Lowest level of an octomino with repulsive and attractive walls

· A · · ·
B C D E F
G · · H ·

In the union of these 8 unit squares, a particle has the energy ∫|∇ψ|² + ∮αψ², so that ∂ψ/∂n + αψ = 0 on the boundary. Here α = −0.5 along the bottom of G; and α = 1 on every other wall. Bound the lowest eigenvalue λ, in the continuum, and decide its sign. Also bound s = ∫ψ² over the wall with α = −0.5, for the normalized ground state.

Bounds are rounded outwards (lower ones down, upper ones up). Gaps and the bounds on s come from the printed numbers.

A constant ψ gives λ ≤ (1×17 − 0.5×1)/8 = 33/16. Along a straight run of squares, the energy per unit probability is at least the lowest level of an interval with the same length and end coefficients.

direction | runs | length | α at the ends | level ≥
along x | A, G, H | 1 | 1, 1 | 1.707
along x | BCDEF | 5 | 1, 1 | 0.208
along y | AC, EH | 2 | 1, 1 | 0.740
along y | BG | 2 | −0.5, 1 | −0.190
along y | D, F | 1 | 1, 1 | 1.707

No square's two runs are cheaper than B's, so slicing gives λ ≥ 0.018.

From above, try a piecewise bilinear ψ with these corner values:

 ·  3  3  ·  ·  ·
 4  7  6  3  2  1
 9  9  5  3  2  1
14 14  ·  1  1  ·

Summed over A to H, ∫|∇ψ|² = (76 + 96 + 48 + 40 + 6 + 6 + 150 + 16)/6 = 73 and ∫ψ² = (850 + 1938 + 1662 + 670 + 228 + 84 + 4836 + 118)/36 = 577/2. The integral of ψ² is 196 where α = −0.5 and 1523/3 where α = 1. So λ ≤ 2896/1731 ≤ 1.674.

Hersch's method gives each shared edge its own number p, and adds p∫ψ² over that edge to the energy on one side and −p∫ψ² on the other, which changes nothing in total. Each square then separates into intervals with these Robin coefficients at their ends (α at walls), and λ is at least the lowest square's level. The table gives each interval's two coefficients and its ground state, with rounded constants and coordinates measured within the square, and adds up the exact levels, each rounded down.

square | x ends: ground state | y ends: ground state | level ≥
A | (1, 1): cos(1.31x − 0.65) | (−0.68, 1): sinh(0.571(1−y) + 0.65) | 1.707 − 0.326 = 1.381
B | (1, 0.39): cos(1.09x − 0.74) | (−0.38, 1): sin(0.445(1−y) + 0.42) | 1.183 + 0.198 = 1.381
C | (−0.39, 0.52): sinh(0.264(1−x) + 0.56) | (1, 0.68): cos(1.21y − 0.69) | −0.070 + 1.454 = 1.384
D | (−0.52, 0.45): cosh(0.558(1−x) + 1.1) | (1, 1): cos(1.31y − 0.65) | −0.312 + 1.707 = 1.395
E | (−0.45, 0.68): sinh(0.266(1−x) + 0.41) | (0.68, 1): cos(1.21y − 0.51) | −0.071 + 1.454 = 1.383
F | (−0.68, 1): sinh(0.571(1−x) + 0.65) | (1, 1): cos(1.31y − 0.65) | −0.326 + 1.707 = 1.381
G | (1, 1): cos(1.31x − 0.65) | (−0.5, 0.38): cosh(0.568(1−y) + 0.81) | 1.707 − 0.323 = 1.384
H | (1, 1): cos(1.31x − 0.65) | (1, −0.68): sinh(0.571y + 0.65) | 1.707 − 0.326 = 1.381

Hence λ ≥ 1.381, set by A, B, F and H. Subdividing tightens this. Each row below uses the optimal p on its grid for the lower bound, and Rayleigh–Ritz with piecewise biquadratic functions for the upper one. The best trial state's kinetic energy is 0.489. Graded parts grow as 1:3:5:… from both ends.

parts per side | numbers p | functions | lower | upper | gap/kinetic energy | time
1 | 7 | 51 | 1.384 | 1.409 | 5.1% | 10 ms
2 equal | 46 | 165 | 1.3966 | 1.4059 | 1.9% | 20 ms
4 graded | 220 | 585 | 1.4022 | 1.4050 | 0.57% | 40 ms
8 graded | 952 | 2193 | 1.40407 | 1.40478 | 0.15% | 0.1 s
16 graded | 3952 | 8481 | 1.40458 | 1.40476 | 0.037% | 0.6 s

The attraction is too weak to pull λ below zero, which slicing is the first to prove.

If α = −0.5 is changed to β, the old ground state shows that the new level is at most 1.40476 + (β + 0.5)s.

β | lower | upper | hence
−0.75 | 1.1378 | 1.1382 | s ≤ 1.07
−0.55 | 1.3625 | 1.3629 | s ≤ 0.846
−0.45 | 1.4411 | 1.4415 | s ≥ 0.726
−0.25 | 1.5448 | 1.5452 | s ≥ 0.560

The best biquadratic trial state has s = 0.785.